Stability against breakup of d p p K⁻ K⁻

Five point charges move in continuous three-dimensional space, with H = Σ pᵢ²/2mᵢ + Σᵢ<ⱼ qᵢqⱼ/rᵢⱼ and ħ = 1. Particles 1 to 5 are d, p, p, K⁻, K⁻, with charges +1, +1, +1, −1, −1 and masses 17.75, 8.88, 8.88, 4.672, 4.672 in muon masses, so that energies are in muonic hartree. Only Coulomb forces act, and nothing decays. E is the bottom of the spectrum, at zero total momentum, with identical particles symmetric in space. Labels such as 14 name groups of particles. Is there a bound state, and by how much?

All bounds are rounded outwards (lower ones down, upper ones up). Percentages come from the printed numbers and, except the first trial function's, are rounded down.

By the HVZ theorem the continuum starts at the lowest breakup into two fragments. A trial energy proves binding only against lower bounds on those. A fragment with no attraction counts as 0, and a pair with attraction −g/r and ν = 1/mᵢ + 1/mⱼ has −g²/(2ν). Triples are bounded below by a verified local energy (Barta) or by their pairs, and quadruples by a splitting into triples or by H₂'s clamped-nuclei curve. Upper bounds come from Gaussians or from their own breakups. Rounded outwards:
14 (d K⁻), 15: g = 1, ν = 1/17.75 + 1/4.672, energy [−1.8493, −1.8492]
24 (p K⁻), 25, 34, 35: g = 1, ν = 1/8.88 + 1/4.672, energy [−1.5307, −1.5306]
124 (d p K⁻), 125, 134, 135: [−1.8709, −1.8584], at least 0.49% below its pair 14
145 (d K⁻ K⁻): [−1.9461, −1.9352], at least 4.6% below its pair 14
234 (p p K⁻), 235: [−1.6297, −1.6180], at least 5.7% below its pair 24
245 (p K⁻ K⁻), 345: [−1.6115, −1.5997], at least 4.5% below its pair 24
1234 (d p p K⁻), 1235: [−2.5173, −1.8584]
1245 (d p K⁻ K⁻), 1345: [−3.9484, −3.5223]
2345 (p p K⁻ K⁻): [−3.4907, −3.1728]

The breakups, up to symmetry, are:
fragments | their charges | energy
1245 + 3 | 0, +1 | [−3.9484, −3.5223]
234 + 15 | +1, 0 | [−3.4790, −3.4672]
124 + 35 | +1, 0 | [−3.4016, −3.3890]
2345 + 1 | 0, +1 | [−3.4907, −3.1728]
145 + 23 | −1, +2 | [−1.9461, −1.9352]
1234 + 5 | +2, −1 | [−2.5173, −1.8584]
245 + 13 | −1, +2 | [−1.6115, −1.5997]
123 + 45 | +3, −2 | 0
The lowest is 1245 + 3.

A first trial function is exp(−Σ aᵢⱼrᵢⱼ²), with a₁₄ = a₁₅ = 1.6, a₂₄ = a₂₅ = a₃₄ = a₃₅ = 0.50 and the rest zero. Its kinetic energy is (3/2)Σaν ≈ (3/2)(2 × 1.6 × 0.2704 + 4 × 0.50 × 0.3267) ≈ 2.28. Each ⟨1/r⟩ is √(8/(πΩ)), where Ω is the pair's resistance in a network of conductances aᵢⱼ: Ω₁₂ = Ω₁₃ = 1.313, Ω₁₄ = Ω₁₅ = 0.5048, Ω₂₃ = 2.000, Ω₂₄ = Ω₂₅ = Ω₃₄ = Ω₃₅ = 1.192, Ω₄₅ = 0.7692. The potential energy is 2 × 1.393 − 2 × 2.246 + 1.128 − 4 × 1.462 + 1.819 ≈ −4.61. The total, about −2.33, is 41% short of −3.9484.

Sums of such Gaussians, symmetrized and with every aᵢⱼ locally optimized as a random search adds terms, under a growing cap on their widths, give in ball arithmetic the upper bounds U. Margins are relative, and rounded down.
Gaussians | U | margin below −3.9484 | below −3.5223 (no proof) | seconds
1 | −2.94 | −25.6% | −16.6% | 0.1
4 | −3.44 | −12.9% | −2.34% | 0.3
12 | −3.63 | −8.07% | 3.05% | 1.8
35 | −3.6995 | −6.31% | 5.03% | 5.3
100 | −3.7128 | −5.97% | 5.40% | 14
300 | −3.7152 | −5.91% | 5.47% | 63

The best U is 0.19 below the fragments' own upper bound, but two upper bounds prove nothing. Binding stays unproved until 1245 + 3 can be shown to lie above −3.7152. A separate splitting of H into triples gives E ≥ −5.774, so the binding energy is at most 2.26.

In the last trial state (⟨1/r⟩ is rounded so as to raise the energy, and ⟨r⟩ is uncertified):
pairs | qᵢqⱼ | ⟨1/r⟩ | ⟨r⟩ | ⟨r⟩ of the pair alone
12, 13 | +1 | 1.3872 | 0.910 | –
14, 15 | −1 | 2.5951 | 0.620 | 0.406
23 | +1 | 1.1615 | 1.08 | –
24, 25, 34, 35 | −1 | 1.9360 | 0.809 | 0.490
45 | +1 | 1.5686 | 0.829 | –